Raising a lower bound with T1 and T2 operators, a few at a time: one S–O π bond and one lone pair of the cation O=[SH+]

The cation HOS⁺ (SMILES O=[SH+]). It lies in the xy plane. Bond lengths in Å: O–S 1.40. We keep 4 electrons in 5 localized RHF/cc-pVDZ orbitals, and freeze the other 20. Filled in the mean field: 1 = sp(S), 2 = πz(O–S). Empty: 3 = πz*(O–S), 4 = outer πz(O–S), 5 = outer dz²(S). Outer orbitals lie beyond the valence shells.

Let a_p and b_p remove an up and a down electron from orbital p, and E_pq = a_p†a_q + b_p†b_q. Then H = Σ h_pq E_pq + ½ Σ (pq|rs) (E_pq E_rs − δ_qr E_ps) is defined by these rounded integrals, with h_pq = h_qp and (pq|rs) = (qp|rs) = (rs|pq). Any others are set to zero. That can drop small repulsion integrals, apart from their mean field, which we add to h. With that and the rounding, this H is only a model of the active space. Energies are in millihartree.
h11 = −2372, h22 = −2117, h33 = −1849, h44 = −1194, h55 = −1207, h15 = 71, h23 = 58, h24 = 78, h34 = −139
(11|11) = 619, (11|22) = 365, (11|33) = 403, (11|44) = 492, (11|55) = 501, (22|22) = 528, (22|33) = 488, (22|44) = 431, (22|55) = 408, (33|33) = 483, (33|44) = 440, (33|55) = 421, (44|44) = 488, (44|55) = 462, (55|55) = 505
(12|12) = 30, (13|13) = 57, (14|14) = 72, (15|15) = 63, (23|23) = 158, (24|24) = 50, (25|25) = 47, (34|34) = 79, (35|35) = 54, (45|45) = 16
(11|15) = −67, (11|23) = −94, (11|24) = −46, (11|34) = 96, (22|15) = 12, (22|23) = 90, (22|24) = −22, (22|34) = −62, (33|15) = 11, (33|23) = 59, (33|24) = −43, (33|34) = −35, (44|15) = −11, (44|23) = −28, (44|24) = −24, (44|34) = 26, (55|15) = −5, (55|23) = −73, (55|24) = −9, (55|34) = 37
(12|13) = −40, (12|14) = −35, (12|25) = 30, (12|35) = −33, (12|45) = −3, (13|14) = 54, (13|25) = −39, (13|35) = 43, (13|45) = 7, (14|25) = −22, (14|35) = 29, (14|45) = 8, (15|23) = −8, (15|24) = 12, (15|34) = −13, (23|24) = −33, (23|34) = −81, (24|34) = −8, (25|35) = −42, (25|45) = −2, (35|45) = 6

E₀ is the lowest energy of this finite-basis H for 4 electrons with total spin 0. ⟨H⟩ is linear in the moments γ_pq = ⟨E_pq⟩ and Γ(pq|rs) = ⟨E_pq E_rs⟩ − δ_qr γ_ps, the spin-free one- and two-electron reduced density matrices (RDMs). As H is real, we can take the state to be real, with γ_pq = γ_qp and Γ(pq|rs) = Γ(rs|pq) = Γ(qp|sr). Minimizing ⟨H⟩ over all values of the moments that meet a chosen set of necessary conditions is a semidefinite program, and gives a lower bound (the variational 2-RDM method, or bootstrap).

Our operators are the excitations E_pq, the triplet excitations M_pq = √6 b_p†a_q, the singlet pairs S_pq = b_q a_p + b_p a_q, the triplet pairs T_pq = √6 a_q a_p, the hole pairs S† and T†, and c_p = √2 a_p and c†. The square roots only clear fractions. Averaging a state over all directions of its spin leaves γ and Γ unchanged, so we always do so, for trial states too. Then γ and Γ determine the averages of our operators' products, through ⟨a_p†a_q⟩ = γ_pq/2, ⟨a_p†b_r†b_s a_q⟩ = [2Γ(pq|rs) + Γ(ps|rq)]/6 and ⟨a_p†a_r†a_s a_q⟩ = [Γ(pq|rs) − Γ(ps|rq)]/6, and the same with a and b exchanged.

The N-representability conditions that we impose are:
- Sum rules, two for the number of electrons and one for the total spin: Σ γ_pp = 4, Σ_r Γ(pq|rr) = 3γ_pq and Σ_r Γ(pr|rq) = 0.
- The square O†O has ⟨O†O⟩ ≥ 0 for every real combination O of the operators in a chosen basis, so that their moment matrix ⟨A†B⟩ is positive semidefinite. It has a block for each type of operator, and the constant 1 counts as type E. Complete blocks give the P (S, T), Q (S†, T†) and G (E, M) conditions.

For a cubic operator O, the three-body terms cancel in the anticommutator {O†, O} = O†O + OO†, which we take as its square. So ⟨{O†, O}⟩ ≥ 0 is one more condition on the same moments (Erdahl). Cubic operators in the basis get blocks of their own, with entries ⟨{A†, B}⟩. The blocks Ec and Ma hold the products E_pq c_r (spin 1/2) and M_pq a_r (spin 3/2), and if complete they give the T2 condition. Sc and Ta hold S_pq c_r (spin 1/2) and T_pq a_r (spin 3/2), and give T1. Not all are independent, as S_pq c_r + S_qr c_p + S_rp c_q = 0.

This H is small enough to diagonalize, so we do that first. To make a trial state, we take the main kets of the exact lowest state, and optimize and round their amplitudes. This trial state, which we don't normalize, gives an upper bound. In its kets, pq creates the singlet pair a_p†b_q† + a_q†b_p†, and pp creates a_p†b_p†.
ψ = 1000|11 22⟩ − 250|11 33⟩ − 54|22 33⟩ − 39|22 34⟩ + 34|13 25⟩ − 33|22 44⟩ − 27|22 55⟩ − 15|11 24⟩ + 15|11 34⟩ − 14|11 55⟩ − 13|11 23⟩ − 13|11 44⟩ + 12|15 23⟩ + 10|33 44⟩ + 9|14 25⟩ + 9|33 55⟩ + 7|15 22⟩ − 5|24 33⟩ + 4|14 35⟩ − 4|15 24⟩ − 3|15 33⟩ + 2|23 55⟩ + 2|24 55⟩
Its energy is U ≈ −6489.768, and its correlation energy, counted from its first ket, is 59. The orbitals hold 1.98, 1.88, 0.13, 0.01 and 0.01 electrons, each rounded separately. By the gap we mean U minus the lower bound, and by a gain or loss a rise or fall of the lower bound. We also use E₀ to judge our progress and decide when to stop.

We start with every linear and quadratic operator in the basis. The bound is then −6491.019.

At each step we look for single operators or small groups that would rule out the current minimizer, and shortlist them, mainly by cheap estimates that use ψ. We try each candidate by solving again, and keep the one that raises the bound most per operator. Those that we show or work through are picked afterwards: the winner, and a sample that favours large gains and violations. Choices are made before rounding, and ties or very near ties are broken arbitrarily. Gains, losses and computed bounds follow from the rounded gaps, so a very small gain or loss shows as zero. Moments, matrix entries, weights and other diagnostics are each rounded from unrounded values, so they can disagree in the last digits, or show as zero when small. Numbers are computed in floating point unless they are called proved. Proved bounds are rounded outwards, and the windows between them come from the printed numbers, as do percentages. By the minimizer we mean the optimal moments, taken near their analytic centre if they aren't unique.

The dual solution is a certificate: it writes ⟨H⟩ as the bound plus nonnegative terms, such as weighted squares. A term's slack is its value in ψ, so the slacks add up to the gap and show where the bound, or ψ, falls short. In a tight certificate, an operator's square can therefore have a large weight only if the operator nearly annihilates ψ. A certificate's split into squares isn't unique, so squares that we quote in different places can come from different splits.

Step 1. The gap is 1.251. We try 11 candidates, and show 7.
Terms with most slack, taking at most one from each block: the square of E13 + 0.75 E45 + 0.7 E14 − 0.65 E25 + … with weight 68 has 0.26; the square of T15 − 0.84 T24 + 0.2 T34 + 0.11 T23 with weight 42 has 0.09; the square of S44 + 0.83 S55 − 0.4 S15 + 0.37 S34 + … with weight 81 has 0.07.
The off-diagonal moments that lower the minimizer's energy most, relative to ψ, are Γ(24|24) = −0.037 (−0.025 in ψ; coefficient 50 in ⟨H⟩, counting every term with this moment), Γ(25|25) = −0.038 (−0.027 in ψ; coefficient 47 in ⟨H⟩), Γ(15|15) = −0.060 (−0.055 in ψ; coefficient 63 in ⟨H⟩) and Γ(14|14) = −0.070 (−0.066 in ψ; coefficient 72 in ⟨H⟩).
Gains from some candidates: M11a2, M11a3, M11a4 and M31a5 → 0.001; M11a2, M11a3, M11a4, M31a5 and M51a3 → 0.008; M11a2, M11a3, M12a5, M31a5 and M33a4 → 0.030; M11a2, M11a3, M31a5 and M33a4 → 0.006; S11c5, S12c3, S22c5, S33c5 and S34c5 → 0.065; S11c5, S22c5, S33c5 and S34c5 → 0.031; S23c1, S23c5, S24c5 and S35c2 → 0.012.
A larger group can help where its members can't. So when progress is slow, we may also add many of a block's operators at once, and repeatedly drop those that the certificate needs least. Of the groups along the way that are small enough for one step (never over 14) and keep over 15% of the gain that the pruning starts with, we take the one that gains most per operator. Blocks that are hardly violated or lack fewer than four operators are left out. A dash means that the operators added gain too little to be worth pruning, or that pruning left no such group. In block Ec the pruning starts from only 64 of the missing operators.
block | lowest eigenvalue if complete | missing operators | gain from all | group left by pruning | its gain | per operator
Ec | −0.0063 | 125 | 1.220 | E11c1, E12c4, E13c3, E14c3, E21c4, E22c1, E23c1, E24c1, E32c1, E33c1, E35c4, E52c3, E52c4, E53c4 | 0.089 | 0.0064
Ma | −0.0070 | 50 | 1.128 | M12a3, M13a4, M21a3, M21a4, M23a5, M31a3, M31a4, M32a5, M34a5, M41a3, M43a5, M52a3, M52a4, M53a4 | 0.292 | 0.021
Sc | −0.0072 | 50 | 0.881 | S11c3, S11c4, S12c5, S15c3, S15c4, S22c3, S22c4, S23c4, S25c1, S33c2, S33c4, S44c3, S55c3, S55c4 | 0.607 | 0.043
We keep S11c3, S11c4, S12c5, S15c3, S15c4, S22c3, S22c4, S23c4, S25c1, S33c2, S33c4, S44c3, S55c3 and S55c4.

In tables, O combines the new operators, and perhaps some already in the basis, so that its square has a negative average at the minimizer.

Step 2. The gap is 0.644. We try 21 candidates, and show 4.
Slack in each block or other part of the certificate, leaving out any that rounds to zero: E 0.18, M 0.07, S 0.11, T 0.08, Sc 0.20.
Terms with most slack: the square of E14 + 0.83 E35 − 0.62 E25 + 0.56 E13 + … with weight 187 has 0.13; the square of S22c4 − 0.96 S15c3 − 0.79 S12c5 − 0.73 S22c3 + … with weight 39 has 0.09.
The minimizer has γ33 = 0.1298 (0.1289 in ψ) and Γ(23|32) = −0.0116 (−0.0111 in ψ; coefficient 158 in ⟨H⟩). For A = S23c1, B = S12c4 and C = S33c1,
⟨{A†, A}⟩ = 4 − 2γ11 − 2γ22 − 2γ33 + Γ(11|22) + Γ(11|33) + 2Γ(22|33) + 2Γ(23|32) = 0.001870
⟨{A†, B}⟩ = γ34 + Γ(13|41) − Γ(22|34) − Γ(23|42) = 0.00185, ⟨{B†, B}⟩ = 4 − 2γ11 − 2γ22 − 2γ44 + 2Γ(11|22) + Γ(11|44) + 2Γ(12|21) + Γ(22|44) = 0.01105
⟨{A†, C}⟩ = −4γ23 + 2Γ(11|23) + 4Γ(23|33) = 0.02501, ⟨{B†, C}⟩ = −2Γ(23|43) = −0.0137, ⟨{C†, C}⟩ = 8 − 4γ11 − 8γ33 + 4Γ(11|33) + 4Γ(33|33) = 0.482
So O = A − 0.24B − 0.06C has ⟨{O†, O}⟩ = −0.000042, against 0.00050 in ψ.
Adding S12c4, S23c1 and S33c1 gains 0.000.
Other candidates:
add | O | ⟨{O†, O}⟩ | in ψ | gain
S24c3 | (no short one found with round coefficients and a sizeable violation) | – | – | 0.057
S24c3, S35c1, S55c2 | S23c4 + 0.52 S35c1 − 0.5 S24c3 − 0.05 S55c2 − 0.02 S33c4 + 0.02 S44c3 | −0.00089 | 0.0019 | 0.099
S34c2 | S23c4 − 0.3 S15c3 + 0.22 S33c2 + 0.2 S34c2 + 0.06 S22c4 + 0.01 S44c3 | −0.00027 | 0.00077 | 0.057
We keep S24c3, which takes three electrons from πz(O–S), πz*(O–S) and outer πz(O–S). Since S24c3 takes an electron from the nearly empty outer πz(O–S), and its adjoint puts an electron into the nearly full πz(O–S), both nearly annihilate ψ, and its square averages to only 0.011 there. The new certificate has S24c3 in the square of S23c4 + 0.64 S25c1 − 0.62 S11c4 − 0.5 S24c3 + 0.46 S22c4 + …, with weight 33, and its cross terms with S24c3 supply 30 of the coefficient 180 of Γ(22|23) in ⟨H⟩.

Step 3. The gap is 0.587. We try 18 candidates, and show 3.
The minimizer has γ33 = 0.1300 (0.1289 in ψ) and Γ(23|32) = −0.0115 (−0.0111 in ψ; coefficient 158 in ⟨H⟩). For A = S23c1, B = S12c4 and C = S22c1,
⟨{A†, A}⟩ = 4 − 2γ11 − 2γ22 − 2γ33 + Γ(11|22) + Γ(11|33) + 2Γ(22|33) + 2Γ(23|32) = 0.00183
⟨{A†, B}⟩ = γ34 + Γ(13|41) − Γ(22|34) − Γ(23|42) = 0.00172, ⟨{B†, B}⟩ = 4 − 2γ11 − 2γ22 − 2γ44 + 2Γ(11|22) + Γ(11|44) + 2Γ(12|21) + Γ(22|44) = 0.0106
⟨{A†, C}⟩ = −4γ23 + 2Γ(11|23) + 4Γ(22|23) = −0.1008, ⟨{B†, C}⟩ = 2γ24 + 2Γ(12|41) − 2Γ(22|24) = 0.053, ⟨{C†, C}⟩ = 8 − 4γ11 − 8γ22 + 4Γ(11|22) + 4Γ(22|22) = 7.43
So O = A − 0.2B + 0.015C has ⟨{O†, O}⟩ = −0.00010, against 0.00049 in ψ.
Adding S12c4, S22c1 and S23c1 gains 0.000.
Other candidates:
add | O | ⟨{O†, O}⟩ | in ψ | gain
M11a4, M32a4, M43a4 | M43a4 + 0.4 M11a4 + 0.06 M32a4 | −0.00018 | 0.00080 | 0.000
S14c5 | (no short one found with round coefficients and a sizeable violation) | – | – | 0.040
We keep S14c5, which takes three electrons from sp(S), outer πz(O–S) and outer dz²(S). Since S14c5 takes an electron from the nearly empty outer dz²(S), and its adjoint puts an electron into the nearly full sp(S), both nearly annihilate ψ, and its square averages to only 0.022 there. The new certificate has S14c5 in the square of S15c4 − 0.91 S22c4 + 0.8 S23c4 − 0.53 S24c3 + 0.42 S14c5 + …, with weight 22, and its cross terms with S14c5 supply −24 of the coefficient −66 of Γ(12|53) in ⟨H⟩.

Step 4. The gap is 0.547. We try 15 candidates, and show 6.
Gains from some candidates: S11c2 → 0.023; S12c4, S23c1 and S33c1 → 0.000; S13c5 → 0.001; S35c1 → 0.001; S44c2 → 0.018; S55c2 → 0.009.
We again add many operators at once and prune them. In block Ec the pruning starts from only 64 of the missing operators.
block | lowest eigenvalue if complete | missing operators | gain from all | group left by pruning | its gain | per operator
Ec | −0.0022 | 125 | 0.516 | – | – | –
Ma | −0.0024 | 50 | 0.424 | – | – | –
Sc | −0.0025 | 34 | 0.177 | S11c5, S13c2, S22c5, S23c5, S24c1, S33c1, S33c5, S34c1, S35c4, S44c1, S44c5, S45c2, S45c3 | 0.038 | 0.0029
We keep S11c2, which takes three electrons from sp(S) and πz(O–S).

Step 5. The gap is 0.524. We try 14 candidates, and show 2.
The minimizer has γ33 = 0.1297 (0.1289 in ψ) and Γ(23|32) = −0.0115 (−0.0111 in ψ; coefficient 158 in ⟨H⟩). For A = S23c1, B = S12c4 and C = S33c1,
⟨{A†, A}⟩ = 4 − 2γ11 − 2γ22 − 2γ33 + Γ(11|22) + Γ(11|33) + 2Γ(22|33) + 2Γ(23|32) = 0.00161
⟨{A†, B}⟩ = γ34 + Γ(13|41) − Γ(22|34) − Γ(23|42) = 0.00157, ⟨{B†, B}⟩ = 4 − 2γ11 − 2γ22 − 2γ44 + 2Γ(11|22) + Γ(11|44) + 2Γ(12|21) + Γ(22|44) = 0.0102
⟨{A†, C}⟩ = −4γ23 + 2Γ(11|23) + 4Γ(23|33) = 0.0244, ⟨{B†, C}⟩ = −2Γ(23|43) = −0.0135, ⟨{C†, C}⟩ = 8 − 4γ11 − 8γ33 + 4Γ(11|33) + 4Γ(33|33) = 0.481
So O = A − 0.2B − 0.06C has ⟨{O†, O}⟩ = −0.00013, against 0.00052 in ψ.
Adding S12c4, S23c1 and S33c1 gains 0.000.
Other candidates:
add | O | ⟨{O†, O}⟩ | in ψ | gain
S55c2 | (no short one found with round coefficients and a sizeable violation) | – | – | 0.012
We keep S55c2, which takes three electrons from πz(O–S) and outer dz²(S).

Step 6. The gap is 0.512. We try 11 candidates, and show 1.
add | O | ⟨{O†, O}⟩ | in ψ | gain
S13c5 | (no short one found with round coefficients and a sizeable violation) | – | – | 0.013
We keep S13c5, which takes three electrons from sp(S), πz*(O–S) and outer dz²(S).

Step 7. The gap is 0.499. We try 9 candidates, and show 1.
Gains from some candidates: S44c2 → 0.011.
We keep S44c2, which takes three electrons from πz(O–S) and outer πz(O–S).

With 20 operators added, the bound is −6490.256 and the gap is 0.488. We stop here, after trying one more step and undoing it, because its best candidate, S11c5, S13c2, S22c1, S22c5, S33c5, S44c5 and S45c2, found by adding many operators at once and pruning them, would gain 0.038, which is only 0.0054 per operator.

Gains from completing one block: Ec → 0.457; Ma → 0.382; Sc → 0.118; Ta → 0.000.
Completing every cubic block would leave a gap of 0.030.

To see which of the first 6 choices still matter, we take each out of the final basis in turn:
operators | gain when added | loss if removed now
S11c3, S11c4, S12c5, S15c3, S15c4, S22c3, S22c4, S23c4, S25c1, S33c2, S33c4, S44c3, S55c3, S55c4 | 0.607 | 0.763
S24c3 | 0.057 | 0.030
S14c5 | 0.040 | 0.023
S11c2 | 0.023 | 0.013
S55c2 | 0.012 | 0.027
S13c5 | 0.013 | 0.019

Call an orbital full if it holds over 1.5 electrons in ψ, empty if under 0.5, and otherwise half-full. This is what the bound loses when a whole class of operators is taken out of the basis, leaving aside the constant and any linear operators:
block | takes electrons from | puts them into | operators | loss
Sc | full, full, full | – | 1 | 0.013
Sc | empty, full, full | – | 6 | 0.606
Sc | empty, empty, full | – | 9 | 0.608
Sc | empty, empty, empty | – | 4 | 0.506

The sum-of-squares certificate for the conditions that we chose, rounded to rational numbers and verified in exact arithmetic, proves E₀ ≥ −6490.256. These are some of its main squares:
weight | operator | slack
272 | S34 − 0.29 S15 − 0.22 S33 − 0.16 S24 + … | 0.022
74 | E24 − 0.92 E23 − 0.24 E32 + 0.29 + … | 0.013
68 | S15c3 + 0.69 S15c4 − 0.67 S22c4 − 0.54 S23c4 + … | 0.038
33 | S11c4 − 0.46 S25c1 + 0.45 S24c3 + 0.34 S12c5 + … | 0.014
26 | S23c4 − 0.73 S25c1 + 0.62 S12c5 + 0.57 S15c4 + … | 0.051
11 | S25c1 + 0.84 S33c2 + 0.8 S22c4 − 0.71 S24c3 + … | 0.012
To see why E23 and E32 go together, note that E23|11 33⟩ = E32|11 22⟩. These kets have amplitudes −250 and 1000 in ψ, so they cancel in E23 + 0.25 E32. Its square averages to 0.0017 in ψ, against 0.12 for E23 alone.

With the trial state, we have proved −6490.256 ≤ E₀ ≤ −6489.768, a window of 0.488, or 0.83% of ψ's correlation energy. Our earlier diagonalization gave E₀ ≈ −6489.798, so the lower bound is off by 0.458 and the upper by 0.030.